Barta bounds for the 3pσ level of Li²⁺ beside an antiproton at R = 2

An electron in ℝ³ has H = −½Δ − 3/r_A + 1/r_B in atomic units, with A and B fixed 2 apart. With ξ = (r_A+r_B)/2 and η = (r_B−r_A)/2, 3pσ is f(ξ)g(η), where f has one node and g has one node. We enclose its energy E without any integral.

Bounds are rounded outwards (lower ones down, upper ones up). Gaps come from the printed bounds.

For E = −(1/2)p², 2r_Ar_B(H−E) acts on fg as the sum of
X = −(ξ²−1)∂² − 2ξ∂ + p²(ξ²−1) − 4ξ and Y = −(1−η²)∂² + 2η∂ + p²(1−η²) − 8η.
X's second eigenvalue α and Y's second β grow with p and cancel at 3pσ, so α + β ≥ 0 at some p proves E ≥ −(1/2)p². Barta's inequality, applied between the nodes, keeps them within the ranges of Xf/f and Yg/g for trial functions with the right numbers of nodes. These ratios have poles unless Xf and Yg vanish at the nodes.

From below, take p = 0.69, t = (ξ−1)/(ξ+1) in [0,1), and f = (ξ+1)^(1.899) e^(−0.69ξ)h(t). Then Xf/f has the term (1.38×2.899 − 4)ξ ≥ 0.00062, and the rest is −4.5196 − 3.6062t − [t(1−t)²h″ + (1 − 0.962t − 2.798t²)h′]/h. Put h = (t−0.4632)exp(∫v dt) with v = ℓ + (t−0.4632)(−0.029), where ℓ ≈ 0.1720 has the least degree that makes Xf vanish at 0.4632. That makes the rest
−2.5462 − 0.0195t + 0.0525t² − 0.0509t³ + 0.0124t⁴ − 0.0008t⁵,
whose turning and end values are −2.5462 at t = 0, −2.5486 at 0.32, −2.5484 at 0.55 and −2.5524 at 1. Adding the ξ term's 0.00062, α ≥ −2.552.
Put g = (η−0.735)exp(∫v dη) with v = ℓ + (η−0.735)(−0.383 + 0.204η − 0.107η²), where ℓ ≈ 1.5986 has the least degree that makes Yg vanish at 0.735. Then Yg/g = 0.4761 − 8η − 0.4761η² − (1−η²)(3.0019 − 1.4387η + 1.0258η² − 0.7036η³ + 0.1939η⁴ − 0.0605η⁵ + 0.0114η⁶) + 2η(1.8801 − 0.5329η + 0.2826η² − 0.107η³) − (−5.1160 − 2.7892η + 0.552η² − 0.408η³ + 0.214η⁴), the last bracket coming from differentiating the factor (η−0.735). That is
2.5902 − 0.0119η − 0.1179η² + 0.2382η³ + 0.4039η⁴ − 0.6431η⁵ + 0.1825η⁶ − 0.0605η⁷ + 0.0114η⁸,
whose turning and end values are 3.5473 at η = −1, 2.5786 at −0.40, 2.5904 at −0.04, 2.5843 at 0.29, 2.6195 at 0.83 and 2.5928 at 1. So β ≥ 2.578, α + β ≥ 0.026, and E ≥ −(1/2)(0.69)² ≥ −0.2381. Here and below, coefficients are shown rounded, but each step and value uses the exact ones.

From above, take p = 0.681, and f = (ξ+1)^(1.936) e^(−0.681ξ)h(t). Then Xf/f has the term (1.362×2.936 − 4)ξ ≤ −0.001168, and the rest is −4.5728 − 3.7481t − [t(1−t)²h″ + (1 − 0.852t − 2.872t²)h′]/h. Put h = (t−0.4743)exp(∫v dt) with v = ℓ + (t−0.4743)(−0.038), where ℓ ≈ 0.1915 has the least degree that makes Xf vanish at 0.4743. That makes the rest
−2.6739 − 0.0053t + 0.0620t² − 0.0723t³ + 0.0188t⁴ − 0.0014t⁵,
whose turning and end values are −2.6739 at t = 0, −2.6741 at 0.05, −2.6678 at 0.69 and −2.6722 at 1. Adding the ξ term's −0.001168, α ≤ −2.668.
Put g = (η−0.736)exp(∫v dη) with v = ℓ + (η−0.736)(−0.416 + 0.315η − 0.216η²), where ℓ ≈ 1.6059 has the least degree that makes Yg vanish at 0.736. Then Yg/g = 0.4638 − 8η − 0.4638η² − (1−η²)(3.0083 − 1.5295η + 1.5843η² − 1.4401η³ + 0.5045η⁴ − 0.2048η⁵ + 0.0467η⁶) + 2η(1.9121 − 0.6478η + 0.4740η² − 0.216η³) − (−5.1959 − 2.5818η + 0.4η² − 0.63η³ + 0.432η⁴)
= 2.6514 − 0.0645η − 0.7354η² + 1.4886η³ + 0.2158η⁴ − 1.2354η⁵ + 0.4579η⁶ − 0.2048η⁷ + 0.0467η⁸,
whose turning and end values are 2.6522 at η = −1, 2.1296 at −0.77, 2.6527 at −0.04, 2.5975 at 0.41, 2.6637 at 0.86 and 2.6202 at 1. So β ≤ 2.664, α + β ≤ −0.004, and E ≤ −(1/2)(0.681)² ≤ −0.2318.

At p = 0.69, α's floor −2.552 becomes −3.02 with the node 0.4632 at 0.4532, −2.74 with the node 0.4632 at 0.4732 and −2.561 without the coefficient −0.029. At p = 0.69, β's floor 2.578 becomes 0.75 with the node 0.735 at 0.685, 0.79 with the node 0.735 at 0.785, 1.85 without the coefficient −0.383, 2.42 without the coefficient 0.204 and 2.534 without the coefficient −0.107. Without (ξ+1)^(1.899), Xf/f would fall like −2.62ξ and give no bound.

Tuning p, the nodes and the polynomials in the two exponents, of the listed degrees in t and η, gives these bounds on E. It starts from a fit to the finite-difference results below. The slack is how far the floors lie under α and β at the true p.
degrees | lower | upper | gap/(−E) | slack under α, β | time
1, 1 | −0.265 | −0.138 | 54% | 0.01, 0.6 | 0.1 s
1, 2 | −0.243 | −0.199 | 19% | 0.01, 0.1 | 90 ms
2, 3 | −0.238 | −0.227 | 4.7% | 0.001, 0.05 | 90 ms
2, 4 | −0.2364 | −0.2326 | 1.6% | 0.001, 0.02 | 90 ms
3, 5 | −0.2359 | −0.2346 | 0.55% | 2×10⁻⁵, 0.007 | 0.1 s
4, 7 | −0.23559 | −0.23541 | 0.076% | 2×10⁻⁶, 0.001 | 0.2 s
5, 9 | −0.235542 | −0.235514 | 0.012% | <10⁻⁶, 0.0002 | 0.2 s

Finite differences, uncertified, give E ≈ −0.235531 and α = −β ≈ −2.598, with f vanishing at t ≈ 0.468 and g vanishing at η ≈ 0.735.